Second-order bounds on the occupation of 2πu in the nitronium ion

The nitronium ion, NO₂⁺, is linear, in the order O–N–O along z. It has O–N = 1.12 Å. Ĥ is the Coulomb Hamiltonian of 12 electrons (10 more are frozen) in 10 orbitals: 4σg² 1πu⁴ 3σu² 1πg⁴ of Hartree–Fock (RHF) in cc-pVDZ, and the 4 virtual combinations closest to the STO-3G space. Its rounded integrals define a finite-basis problem, not the continuum one. Energies are in Eh, with totals counted from E(RHF) = −203.699 Eh. The Fock levels are 4σg −1.273 (88% on O), 1πu −1.198 (51% on N), 3σu −1.180 (90% on O), 1πg −0.925 (100% on O), 2πu −0.211 (51% on O), 5σg 0.078 (54% on O) and 4σu 0.822 (53% on O). Percentages are uncertified weights of orbitals on sets of like atoms and, below, of vectors in excitations i → a of the RHF determinant (only the largest are listed).

ψ is the lowest of 1844 ¹Ag states (in D₂h), and A is the occupation of 2πu, the number of electrons in that shell. Operators are projected on these states. Enclose ⟨A⟩ in ψ with a width quadratic in the error of the trial states φ: configuration interaction truncated by excitation rank. A sharp floor under the second level may be used. Bounds are rounded outwards. Widths are taken from the printed bounds; other table entries, intermediate steps and diagnostics use unrounded values.

As exceptions, shares of the width and ratios quoted in the text come from the printed numbers. The bound s on the sine of φ's angle to ψ is rounded up.

The one-electron matrix of A has the rounded eigenvalues 0 (×8), 1 (×2). Filling the unrounded ones from either end with 6 pairs gives A₋ = 0 ≤ A ≤ A₊ = 4. The second ¹Ag level (71% 1πu → 2πu), rounded down, is β = 0.302. A verified Cholesky factorization of Ĥ − β plus a rank-one term proves that only ψ lies below it (this step needs the whole matrix, and is not timed below). Let E and a be the means in φ, r = (Ĥ − E)φ, σ = ‖r‖ and f = (A − a)φ. By Temple and Eckart, the sine of φ's angle to ψ is at most s = σ/√(σ² + (β − E)²).

For x ⊥ φ, subtracting [Ĥ, |x⟩⟨φ| − |φ⟩⟨x|] from A leaves ⟨A⟩ unchanged since ψ is an eigenstate (the hypervirial theorem). In φ, the mean becomes a′ = a − 2⟨r, x⟩ and the spread ρ = ‖f − Kx‖, where K is Ĥ − E projected off φ. Splitting ψ along and across φ then puts ⟨A⟩ between a′ ∓ 2sρ + s²(A∓ − a′ ∓ 2σ‖x‖), and solving Kx ≈ f removes the term linear in s.

CISDTQ5 has E = −0.1910 and σ = 0.02299, so s = 0.02299/√(0.02299² + 0.4930²) ≈ 0.0466. It has a = 0.20463, ‖f‖ = 0.6094 and ⟨r, f⟩ = 0. On f, K has mean 1.4070 and root mean square 1.5006, so the best multiple is x = (1.4070/1.5006²) f = 0.625 f, with ρ = 0.6094×√(1 − (1.4070/1.5006)²) ≈ 0.212. With x minimizing ρ among m vectors f, Kf, …:
m | ms | ρ | ‖x‖ | a′ | 2sρ | lower | upper
0 | – | 0.609 | 0 | 0.20463 | 0.0568 | 0.14 | 0.27
1 | 22 | 0.212 | 0.381 | 0.20463 | 0.0197 | 0.184 | 0.233
2 | 44 | 0.109 | 0.461 | 0.20539 | 0.0102 | 0.194 | 0.224
4 | 65 | 0.0447 | 0.504 | 0.20490 | 0.00416 | 0.200 | 0.218
8 | 94 | 0.00802 | 0.522 | 0.20498 | 0.000747 | 0.203 | 0.215
16 | 140 | 0.000178 | 0.523 | 0.20498 | 1.66×10⁻⁵ | 0.2044 | 0.2133

At m = 16 the bounds are 0.20498 − 1.66×10⁻⁵ − 0.00217×(0.205 + 0.024) and 0.20498 + 1.66×10⁻⁵ + 0.00217×(3.795 + 0.024). The two terms in ρ are then 0.37% of the width, against 87% at m = 0. The last x is 52% 1πg² → 2πu², 15% 1πu 1πg² → 2πu³ and 8.3% RHF, and its largest contributions to a′ − a are 6.5×10⁻⁵ (4σg 1πu 3σu 1πg³ → 2πu⁴ 5σg²), 4.5×10⁻⁵ (4σg 1πu⁴ 3σu → 2πu⁴ 5σg 4σu) and 3.9×10⁻⁵ (1πu² 3σu² 1πg² → 2πu⁴ 5σg²).

Diagonalization gives 0.20506, from which these errors are counted. Each row uses the first m within 15% of its best width, and the last column divides its width by 0.205, the distance from RHF's 0 to the uncertified true 0.205 (A₋ or A₊ marks a bound no better than that):
φ | dimension | σ | s | error of a | of the last a′ | width at m = 0 | m used | lower | upper | relative width
RHF | 1 | 0.593 | 0.892 | −0.21 | −0.21 | 3.2 | 0 | A₋ | 3.2 | 16
CISD | 55 | 0.274 | 0.506 | −0.073 | −0.030 | 1.7 | 4 | A₋ | 1.3 | 6.3
CISDT | 243 | 0.166 | 0.326 | −0.022 | −0.0093 | 1.0 | 4 | 0.12 | 0.65 | 2.6
CISDTQ | 745 | 0.0766 | 0.155 | −0.0059 | −0.0014 | 0.48 | 8 | 0.19 | 0.30 | 0.54
CISDTQ5 | 1317 | 0.0230 | 0.0466 | −0.00043 | −8.1×10⁻⁵ | 0.13 | 16 | 0.2044 | 0.2133 | 0.043
CISDTQ56 | 1715 | 0.00524 | 0.0107 | −1.7×10⁻⁵ | −2.2×10⁻⁶ | 0.027 | 16 | 0.20502 | 0.20549 | 0.0023

For RHF the commutator gains less than 15%. From CISD to CISDTQ56, s falls 47-fold, the plain width 63-fold and the corrected one 2800-fold. The largest changes of occupation from RHF are 1πu −0.065, 3σu −0.023, 1πg −0.139, 2πu +0.205 and 5σg +0.027 (uncertified).

Changing O–N from 1.12 Å, with new orbitals, CISDTQ56 gives:
O–N | RHF | range | s | m | ρ | a′ | lower | upper
1.00 Å | 0 | [0, 4] | 0.0032 | 16 | 4.9×10⁻⁵ | 0.137232 | 0.137230 | 0.137271
1.30 Å | 0 | [0, 4] | 0.045 | 16 | 0.00033 | 0.3377 | 0.3369 | 0.3452
1.50 Å | 0 | [0, 4] | 0.13 | 16 | 0.0034 | 0.552 | 0.541 | 0.606
1.80 Å | 0 | [0, 4] | 0.62 | 16 | 0.033 | 1.1 | 0.5 | 2.4

So ⟨A⟩ rises at each step up to 1.50 Å.